Two unequal rooms joined by three doors

The hard box 0 < x < 13, 0 < y < 8 has a thin hard wall at x = 9, open for 0 < y < 2, 3 < y < 4 and 5 < y < 8. Bound the lowest levels of the continuum −∇².

Bounds, including those on the lowest level's shift, are rounded outwards (lower ones down, upper ones up). Gaps, percentages and the shift come from the printed numbers.

Without the wall, the first levels are 233π²/10816 = 0.2126 and 425π²/10816 = 0.3878. With the doors shut, the first is 145π²/5184 = 0.2760595. At energy E, the mode sin qy with q = mπ/8 has κ = √(q² − E), and with unit value at the wall and zero at both ends, its slope drops there by D = κ(coth 9κ + coth 4κ).

Weinstein's method lowers the levels by relaxing ψ = 0 on the wall to the single condition ∫gψ dy = 0. Take g = 7 on (2, 2.25), 4 on (2.25, 2.75), 9 on (2.75, 3), 10 on (4, 4.25), 6 on (4.25, 4.75) and 12 on (4.75, 5), so that G = ∫g sin qy dy = [7 cos(2q) − 3 cos(9q/4) + 5 cos(11q/4) − 9 cos(3q) + 10 cos(4q) − 4 cos(17q/4) + 6 cos(19q/4) − 12 cos(5q)]/q. At E = 0.268:

m | κ | D | G | G²/D ≤
1 | 0.337324i | −3.1042 | 13.2467 | −56.52
2 | 0.5906 | 1.192 | 2.026 | 3.45
3 | 1.0583 | 2.117 | −5.581 | 14.72
4 | 1.483 | 2.966 | 1.565 | 0.83
5 | 1.894 | 3.788 | −1.131 | 0.34
6 | 2.2986 | 4.597 | −7.264 | 11.48
7 | 2.6997 | 5.399 | 1.827 | 0.62
8 | 3.0986 | 6.197 | 8.044 | 10.45
9 | 3.496 | 6.992 | −0.120 | 0.01
10 | 3.8927 | 7.785 | −3.877 | 1.94

The later terms add at most 5.68, for a total of at most −7. A negative total means that the constraint removes the one level below E, so λ₁ ≥ 0.268. From above, let ψ solve −∇²ψ = Eψ in each room. Across the doors it is piecewise linear, with 0 at the ends and 2 at 1, 3 at 1.5, 4 at 3.5, 6 at 5.5 and 6 at 6.5. Its transform is F = [8 sin(3q/2) − 6 sin(2q) − 8 sin(3q) + 16 sin(7q/2) − 8 sin(4q) − 12 sin(5q) + 12 sin(11q/2) + 4 sin(13q/2)]/q². At E = 0.271:

m | κ | D | F | F²D ≤
1 | 0.341742i | −5.106 | 10.484 | −561.2
2 | 0.5881 | 1.187 | −7.197 | 61.5
3 | 1.057 | 2.114 | 8.803 | 163.9
4 | 1.482 | 2.964 | −1.621 | 7.8
5 | 1.893 | 3.786 | 0.871 | 2.9
6 | 2.298 | 4.596 | 4.804 | 106.1
7 | 2.699 | 5.398 | −1.676 | 15.2
8 | 3.098 | 6.196 | −3.242 | 65.2
9 | 3.4957 | 6.991 | −0.016 | 0.1
10 | 3.8923 | 7.785 | 0.585 | 2.7

The later terms add at most 78.9, for a total of at most −56.9. This has the sign of ∫|∇ψ|² − Eψ², so λ₁ ≤ 0.271. With several functions of each kind the sums become matrices, whose negative eigenvalues count the levels. The first row below starts afresh, with a constant g on each piece of wall and a single hat function in each door, and later rows subdivide these, most finely near the wall's tips.

functions g, ψ | λ₁ | λ₂ | λ₃ | λ₄ | λ₁'s gap/shift | time
2, 3 | 0.2685 to 0.2718 | 0.586 to 0.614 | 0.700 to 0.716 | 0.7293 to 0.7375 | 49% | 0.1 s
8, 9 | 0.26896 to 0.26991 | 0.5902 to 0.5981 | 0.7026 to 0.7060 | 0.7309 to 0.7334 | 14% | 0.2 s
16, 20 | 0.26926 to 0.26951 | 0.5927 to 0.5947 | 0.7036 to 0.7044 | 0.7316 to 0.7323 | 3.7% | 0.2 s
36, 45 | 0.269366 to 0.269386 | 0.5935 to 0.5937 | 0.7039 to 0.7040 | 0.7319 to 0.7320 | 0.30% | 0.6 s

The shift of λ₁ from the shut room is 0.006673 to 0.006694, and the table divides by the first. That is 11% of what removing the wall would give, with 75% of it open.